Coupled CH₃ tops in the dimethylammonium ion

In the dimethylammonium ion (SMILES C[NH2+]C), top 1 is a CH₃ on N and top 2 a CH₃ on N. Let φᵢ be top i's angle from the potential's minimum, right-handed about the bond that points out to it. With pᵢ = −i∂/∂φᵢ, yᵢ = 1 − cos 3φᵢ and sᵢ = sin 3φᵢ, the model on the torus is, in cm⁻¹,

H = 6.24p₁² + 6.24p₂² − 1.8p₁p₂ + 502y₁ + 502y₂ + 72y₁y₂ − 80s₁s₂.

The potential was fitted to MP2/def2-TZVP energies of relaxed structures (rms error 10 cm⁻¹), and the kinetic terms come from the moments of inertia; the rounded numbers define H. Each pᵢ is conserved modulo 3. Let E(σ₁,σ₂) be the lowest level with pᵢ ≡ σᵢ, and bound E(0,0), E(1,0), E(1,1) and E(1,−1) well enough to order them. All claims are about this model, not about experiment.

Bounds, including derived ones and the separated tops' levels, are rounded outwards (lower ones down, upper ones up), unless marked ≈. The percentage comes from the printed numbers.

First separate the tops, using −1.8p₁p₂ ≥ −0.9(p₁² + p₂²), 72y₁y₂ ≥ 0 and −80s₁s₂ ≥ −40(s₁² + s₂²). Then H ≥ h₁ + h₂, with h₁ = 5.34p₁² + 502y₁ − 40s₁² and h₂ the same for top 2. Plane waves with a bounded tail give their two lowest levels from below: h₁ has 99.155 and 293.799 for σ = 0, and 99.155 and 293.797 for σ = ±1. The sum of the two tops' lowest levels bounds a sector's lowest level. The smaller sum with one top excited, β, bounds its next level.

sector | separable bound | β
(0,0) | 198.31 | 392.954
(1,0) | 198.31 | 392.952
(1,1) | 198.31 | 392.952
(1,−1) | 198.31 | 392.952

Against the upper bound E(0,0) ≤ 231.197130 found below, this is 32.9 too low (14% of E(0,0), in 300 ms), whereas the product state closest to the last Ritz vector below gives E(0,0) ≤ 231.2062, 0.0091 higher. Switching on one coupling at a time (uncertified), −1.8p₁p₂ moves the level by −0.58 and leaves a slack of 16; 72y₁y₂ moves the level by 1.0 and leaves a slack of 1.0; −80s₁s₂ moves the level by −0.55 and leaves a slack of 16.

In waves with pᵢ = σᵢ + 3kᵢ, the diagonal is the kinetic energy plus 1076, and the elements for a step in (p₁, p₂) are −287 for ±(3, 0), −287 for ±(0, 3), 38 for ±(3, 3) and −2 for ±(3, −3). Keep |kᵢ| ≤ M. The Ritz vector's mean and variance, evaluated exactly, go into Temple's inequality with β. In the table it first beats the separable bound at M = 3, where it is 232.136 − 1111.8/(392.954 − 232.136) ≈ 225.22 for E(0,0). Differences between sectors are taken before the levels' bounds are rounded.

M | E(0,0) | E(1,0) − E(0,0) | E(1,1) − E(1,−1) | time
1 | [−1285, 355] | [−1864, 1644] | [−2097, 2248] | 6 ms
2 | [169, 246] | [−81, 79] | [−87, 89] | 10 ms
3 | [225.2, 232.2] | [−8, 8] | [−10, 10] | 30 ms
4 | [230.92, 231.23] | [−0.40, 0.32] | [−0.6, 0.6] | 40 ms
5 | [231.1910, 231.1976] | [−0.010, 0.007] | [−0.014, 0.014] | 60 ms
6 | [231.197059, 231.197134] | [−0.00005, 0.00017] | [−0.00019, 0.00019] | 100 ms
7 | [231.197129, 231.197130] | [8.30×10⁻⁵, 8.45×10⁻⁵] | [−1.5×10⁻⁶, 1.5×10⁻⁶] | 100 ms
8 | [231.197129, 231.197130] | [8.3974×10⁻⁵, 8.3982×10⁻⁵] | [−8×10⁻⁹, 7×10⁻⁹] | 200 ms
9 | [231.197129, 231.197130] | [8.3979×10⁻⁵, 8.3980×10⁻⁵] | [−2.23×10⁻¹⁰, −1.80×10⁻¹⁰] | 200 ms
10 | [231.197129, 231.197130] | [8.3979×10⁻⁵, 8.3980×10⁻⁵] | [−2.0147×10⁻¹⁰, −2.0138×10⁻¹⁰] | 300 ms
11 | [231.197129, 231.197130] | [8.3979×10⁻⁵, 8.3980×10⁻⁵] | [−2.0143×10⁻¹⁰, −2.0142×10⁻¹⁰] | 400 ms

The sign of E(1,0) − E(0,0) is fixed at M = 7 and the sign of E(1,1) − E(1,−1) is fixed at M = 9. The last row's bounds also put E(1,1) − E(1,0) in [8.3978×10⁻⁵, 8.3979×10⁻⁵], so the order in the dimethylammonium ion is E(0,0) < E(1,0) < E(1,1) < E(1,−1). The splitting E(1,0) − E(0,0) is 2.5176 to 2.5177 MHz. For independent tops the splittings would add; here the mean of E(1,±1) departs from that by an amount in [−7.18×10⁻¹¹, −7.17×10⁻¹¹]. Alone, and uncertified, −1.8p₁p₂ would make E(1,1) − E(1,−1) equal to −4.3×10⁻¹⁰, and −80s₁s₂ to 1.4×10⁻¹².

Gaps and ratios use the printed bounds unless stated. Intermediate decimals and uncertified values are each rounded from full precision. The conclusions use the row M = 11.